Barta bounds for the odd (0,0) level of charges 1 and 1 in a plane at R = 1.5

An electron in ℝ² has H = −½Δ − 1/r_A − 1/r_B in atomic units, with A and B fixed 1.5 apart. With ξ = (r_A+r_B)/1.5 and η = (r_B−r_A)/1.5, the odd (0,0) state is y f(ξ)g(η), y being the coordinate across the axis, where f has no node and g has no node. We enclose its energy E without any integral.

Bounds are rounded outwards (lower ones down, upper ones up). Gaps come from the printed bounds.

The atomic ψ = y exp(−(2/3)r_A) has Hψ/ψ = −2/9 − 1/r_B, which has no floor. With both cusps, y exp(−(2/3)r_A − (2/3)r_B) has Hψ/ψ = −4/9 − (4/9)cos θ, where AB subtends θ at the electron, so −8/9 ≤ E ≤ 0.

For E = −(8/9)p², 2r_Ar_B(H−E) acts on fg as the sum of
X = −(ξ²−1)∂² − 3ξ∂ + p²(ξ²−1) − 3ξ and Y = −(1−η²)∂² + 3η∂ + p²(1−η²).
X's lowest eigenvalue α and Y's lowest β grow with p and cancel at this level, so α + β ≥ 0 at some p proves E ≥ −(8/9)p². By Barta's inequality they lie within the ranges of Xf/f and Yg/g for positive trial functions.

From below, take p = 0.9, t = (ξ−1)/(ξ+1) in [0,1), and f = (ξ+1)^(0.17) e^(−0.9ξ)h(t). Then Xf/f has the term (1.8×1.67 − 3)ξ ≥ 0.006, and the rest is −0.561 − 0.1139t − [t(1−t)²h″ + (1.5 − 5.26t + 0.16t²)h′]/h. Put h = exp(∫v dt) with v = 0.02. That makes the rest
−0.591 − 0.0091t − 0.0024t² − 0.0004t³,
which runs from −0.5910 at t = 0 to −0.6029 at 1. Adding the ξ term's 0.006, α ≥ −0.597.
Put g = exp(∫v dη) with v = 0.21η − 0.01η³. Then Yg/g = 0.81 − 0.81η² − (1−η²)(0.21 + 0.0141η² − 0.0042η⁴ + 0.0001η⁶) + 3η(0.21η − 0.01η³)
= 0.6 + 0.0159η² − 0.0117η⁴ − 0.0043η⁶ + 0.0001η⁸,
whose turning and end values are 0.6000 at η = 0, 0.6045 at ±0.73 and 0.6000 at ±1. So β ≥ 0.599, α + β ≥ 0.002, and E ≥ −(8/9)(0.9)² ≥ −0.7200. Here and below, coefficients are shown rounded, but each step and value uses the exact ones.

From above, take p = 0.897, and f = (ξ+1)^(0.172) e^(−0.897ξ)h(t). Then Xf/f has the term (1.794×1.672 − 3)ξ ≤ −0.000432, and the rest is −0.5666 − 0.1156t − [t(1−t)²h″ + (1.5 − 5.244t + 0.156t²)h′]/h. Put h = exp(∫v dt) with v = 0.022. That makes the rest
−0.5996 − 0.0007t − 0.0025t² − 0.0005t³,
which runs from −0.5996 at t = 0 to −0.6032 at 1. Adding the ξ term's −0.000432, α ≤ −0.600.
Put g = exp(∫v dη) with v = 0.206η − 0.007η³. Then Yg/g = 0.8046 − 0.8046η² − (1−η²)(0.206 + 0.0214η² − 0.0029η⁴ + (5×10⁻⁵)η⁶) + 3η(0.206η − 0.007η³)
= 0.5986 − 0.0020η² + 0.0033η⁴ − 0.0029η⁶ + (5×10⁻⁵)η⁸,
which runs from 0.5986 at η = 0 to 0.5970 at ±1. So β ≤ 0.599, α + β ≤ −0.001, and E ≤ −(8/9)(0.897)² ≤ −0.71520.

At p = 0.9, α's floor −0.597 becomes −0.67 without the coefficient 0.02. At p = 0.9, β's floor 0.599 becomes −0.03 without the coefficient 0.21 and 0.598 without the coefficient −0.01. Without (ξ+1)^(0.17), Xf/f would fall like −0.3ξ and give no bound.

Tuning p and the polynomials in the two exponents, of the listed degrees in t and η, gives these bounds on E. It starts from a fit to the finite-difference results below. The slack is how far the floors lie under α and β at the true p.
degrees | lower | upper | gap/(−E) | slack under α, β | time
0, 0 | −0.890 | −0.666 | 31% | 0.08, 0.6 | 2 ms
0, 2 | −0.732 | −0.707 | 3.5% | 0.08, 0.003 | 30 ms
1, 4 | −0.71591 | −0.71573 | 0.025% | 0.0006, 8×10⁻⁵ | 40 ms
1, 6 | −0.71589 | −0.71574 | 0.021% | 0.0006, <10⁻⁶ | 40 ms
2, 8 | −0.7157651 | −0.7157601 | 0.00070% | 2×10⁻⁵, <10⁻⁶ | 50 ms
3, 12 | −0.71576165 | −0.71576132 | 4.6×10⁻⁵% | 1×10⁻⁶, <10⁻⁶ | 70 ms

Finite differences, uncertified, give E ≈ −0.715761 and α = −β ≈ −0.5987. At degree 4, the best Yg/g touches its floor at ±0.42 (weight 0.89) and ±1.00 (weight 0.11), the weights being the Lagrange multipliers of the search for the highest floor. As a distribution these have ⟨η²⟩ = 0.27, against the true 0.26.